Ground state of 4 particles with the Yukawa repulsion exp(−2r)/r on a sphere under gravity

4 identical classical particles lie on the sphere ρ² + z² = 1, each with the energy U = (1 + z) (ρ is the distance from the z axis). Each of the 6 pairs adds v = exp(−2r)/r, with r the straight-line distance. Enclose the lowest energy E₀ over all configurations.

Bounds are rounded outwards (lower ones down, upper ones up). Gaps come from the printed bounds.

The tangent in r² at r = 1.63 gives v ≥ 0.073715 − 0.018881r² (rounded outwards). All points lie in a ball of squared radius 1, so Σ_pairs r² ≤ 16, while U ≥ 0, and E₀ ≥ 0.14.

The best of 600 numerical descents (point group D4h), with its particles grouped by place on the meridian, and with distances and energies from the unrounded positions:
particles | ρ | z | azimuths φ (°) | nearest r | ΣU | Σv within
4 | 0.659 | −0.753 | 0 90 180 270 | 0.931 | 0.9898109 | 0.7758594
The total, verified and rounded up, gives E₀ ≤ 1.76568.

Let K(x, x′) = Σ_m K_m(s, s′) cos m(φ − φ′), s being the place on the meridian. If each K_m is a positive semidefinite form in a few functions of s, then Σ_ij K, with i = j included, is a sum of squares. Subtracting it and sharing the one-body terms among the pairs gives E₀ ≥ 6 min [v − 2K(x, x′) + W(x) + W(x′)] with W = [U − K(x, x)]/3. With functions adapted to the trial configuration above, a semidefinite program picks K at sampled positions, and the minimum is then bounded rigorously on small cells that cover all positions. Its dual, the relaxed optimum, is a pair distribution that no configuration need have. The table gives its (uncertified) particle count and mean z. Gaps are relative to 4a|v′(a)| = 1.91, with a = 0.931 the median nearest distance.
functions for m = 0, 1, … | relaxed optimum | lower bound | gap | seconds
3 1 | 4 at −0.76 | 1.636 | 6.8% | 6.2
3 2 | 4 at −0.76 | 1.636 | 6.8% | 6.4
5 3 2 | 4 at −0.75 | 1.76545 | 0.012% | 6.5

A harmonic costs nothing on a thin ring where its own sum vanishes. On the trial's largest row, the unrounded angles give Σ_ij cos m(φ − φ′) = 0 for m = 1 to 2. Most of the best kernel's gap of 0.00023 is lost in passing from sampled positions to whole cells.

In all, 1.76545 ≤ E₀ ≤ 1.76568, a gap of 0.012% against the tangent's 85%.